A trapped electron with 38 nuclei, in a field

An electron spin 1/2 has H = 500 Sᶻ + Σ A S·I (model values, MHz) with 6 × ¹⁹F (I = 1/2, A = 50), 8 × ¹⁹F (I = 1/2, A = 40), 12 × ¹⁹F (I = 1/2, A = 20) and 12 × ¹⁹F (I = 1/2, A = 6). Bound the lowest energy E at M = Sᶻ + Σ Iᶻ = −23/2, 1/2 and 11/2.

Bounds are rounded outwards (lower ones down, upper ones up), and the pieces' minima and the coefficients in Hψ/ψ are rounded down. Gains and percentages come from the printed bounds.

A star of bonds has no sign problem, so by Perron–Frobenius each group's total spin K is maximal in the lowest state, K = (3, 4, 6, 6). Give each a piece A S·K + βSᶻ − μm, with m = Sᶻ + Kᶻ. These sum to H − μM if Σβ = 500 + 3μ, and then E ≥ μM + the sum of their minima. Their lower Breit–Rabi levels are −A/4 − μm − ½√(A²(K+½)² + 2Aβm + β²), or AK/2 ± β/2 − μm in the stretched states m = ±(K+½). With μ = 0, β = (216, 175, 84, 25) gives E ≥ −193.664 − 177.351 − 108.000 − 32.306 = −511.321 at every M.

Barta's bound is E ≥ min Hψ/ψ for any ψ > 0, with the off-diagonal elements made negative. View a group as 2K qubits with n up, and take ψ = Π zⁿ. To the diagonal energy, flip-flops add −Σ|A|z(2K − n)/2 with the electron up, and −Σ|A|n/(2z) with it down.

M = −23/2. The basis state Sᶻ = −1/2, Kᶻ = (3, −2, −6, −6) gives E ≤ −(500 + 50×3 − 40×2 − 20×6 − 6×6)/2 = −207. With μ = −15 the minima are:
  A = 50, β = 124, at m = −1/2: −12.5 − 7.5 − ½√(175² − 6200 + 124²) ≥ −119.751
  A = 40, β = 157, at m = −3/2: −10 − 22.5 − ½√(180² − 18840 + 157²) ≥ −130.236
  A = 20, β = 144, at m = −9/2: −5 − 67.5 − ½√(130² − 25920 + 144²) ≥ −126.621
  A = 6, β = 30, at m = −13/2 (stretched): 18 − 15 − 97.5 ≥ −94.500
So E ≥ −119.751 − 130.236 − 126.621 − 94.500 + 172.5 = −298.608. With z = (1.4, 0.89, 0.31, 0.076), Hψ/ψ is at least:
  electron up, Σn = 7: −375.336 + 60n₁ + 37.8n₂ + 13.1n₃ + 3.228n₄, least at (0, 0, 0, 7): −352.74
  electron down, Σn = 8: −17 − 42.858n₁ − 42.472n₂ − 42.259n₃ − 42.474n₄, least at (6, 0, 0, 2): −359.096
So E ≥ −359.096 by Barta. Diagonalizing 280 states certifies [−274.456, −274.455], with ⟨Kᶻ⟩ ≈ (0.21, −0.67, −4.79, −5.93).

M = 1/2. The basis state Sᶻ = −1/2, Kᶻ = (3, 4, 0, −6) gives E ≤ −(500 + 50×3 + 40×4 − 6×6)/2 = −387. With μ = −8.7 the minima are:
  A = 50, β = 81, at m = 5/2: −12.5 + 21.75 − ½√(175² + 20250 + 81²) ≥ −110.580
  A = 40, β = 119, at m = 5/2: −10 + 21.75 − ½√(180² + 23800 + 119²) ≥ −120.879
  A = 20, β = 227.9, at m = −1/2: −5 − 4.35 − ½√(130² − 4558 + 227.9²) ≥ −136.118
  A = 6, β = 46, at m = −11/2: −1.5 − 47.85 − ½√(39² − 3036 + 46²) ≥ −61.608
So E ≥ −110.580 − 120.879 − 136.118 − 61.608 − 4.35 = −433.535. With z = (1.9, 1.9, 2.1, 1), Hψ/ψ is at least:
  electron up, Σn = 19: −860 + 72.5n₁ + 58n₂ + 31n₃ + 6n₄, least at (0, 0, 7, 12): −571
  electron down, Σn = 20: −17 − 38.158n₁ − 30.527n₂ − 14.762n₃ − 6n₄, least at (6, 8, 6, 0): −578.736
So E ≥ −578.736 by Barta. Diagonalizing 1295 states certifies [−410.51, −410.50], with ⟨Kᶻ⟩ ≈ (2.54, 3.23, 1.06, −5.88).

M = 11/2. The basis state Sᶻ = −1/2, Kᶻ = (3, 4, 5, −6) gives E ≤ −(500 + 50×3 + 40×4 + 20×5 − 6×6)/2 = −437. With μ = −6 the minima are:
  A = 50, β = 150, at m = 5/2: −12.5 + 15 − ½√(175² + 37500 + 150²) ≥ −148.020
  A = 40, β = 114, at m = 7/2: −10 + 21 − ½√(180² + 31920 + 114²) ≥ −128.029
  A = 20, β = 152, at m = 7/2: −5 + 21 − ½√(130² + 21280 + 152²) ≥ −107.779
  A = 6, β = 66, at m = −13/2 (stretched): 18 − 33 − 39 ≥ −54.000
So E ≥ −148.020 − 128.029 − 107.779 − 54.000 − 33 = −470.828. With z = (2.3, 2.6, 6.1, 1), Hψ/ψ is at least:
  electron up, Σn = 24: −1512 + 82.5n₁ + 72n₂ + 71n₃ + 6n₄, least at (0, 0, 12, 12): −588
  electron down, Σn = 25: −17 − 35.87n₁ − 27.693n₂ − 11.64n₃ − 6n₄, least at (6, 8, 11, 0): −581.804
So E ≥ −588 by Barta. Diagonalizing 935 states certifies [−449.306, −449.305], with ⟨Kᶻ⟩ ≈ (2.92, 3.87, 5.12, −5.94).

Each bound's distance from the upper end of E's enclosure, relative to that end's gain below the basis state. The last two bounds optimize a log ψ that is quadratic in the n's:
M | gain | pieces | Barta | quadratic, lower | quadratic, upper
−23/2 | 67.455 | 36% | 125% | −275.12 (0.99%) | −274.451 (<0.01%)
1/2 | 23.5 | 98.0% | 716% | −419.60 (39%) | −410.37 (0.55%)
11/2 | 12.305 | 175% | 1127% | −458.01 (71%) | −449.259 (0.37%)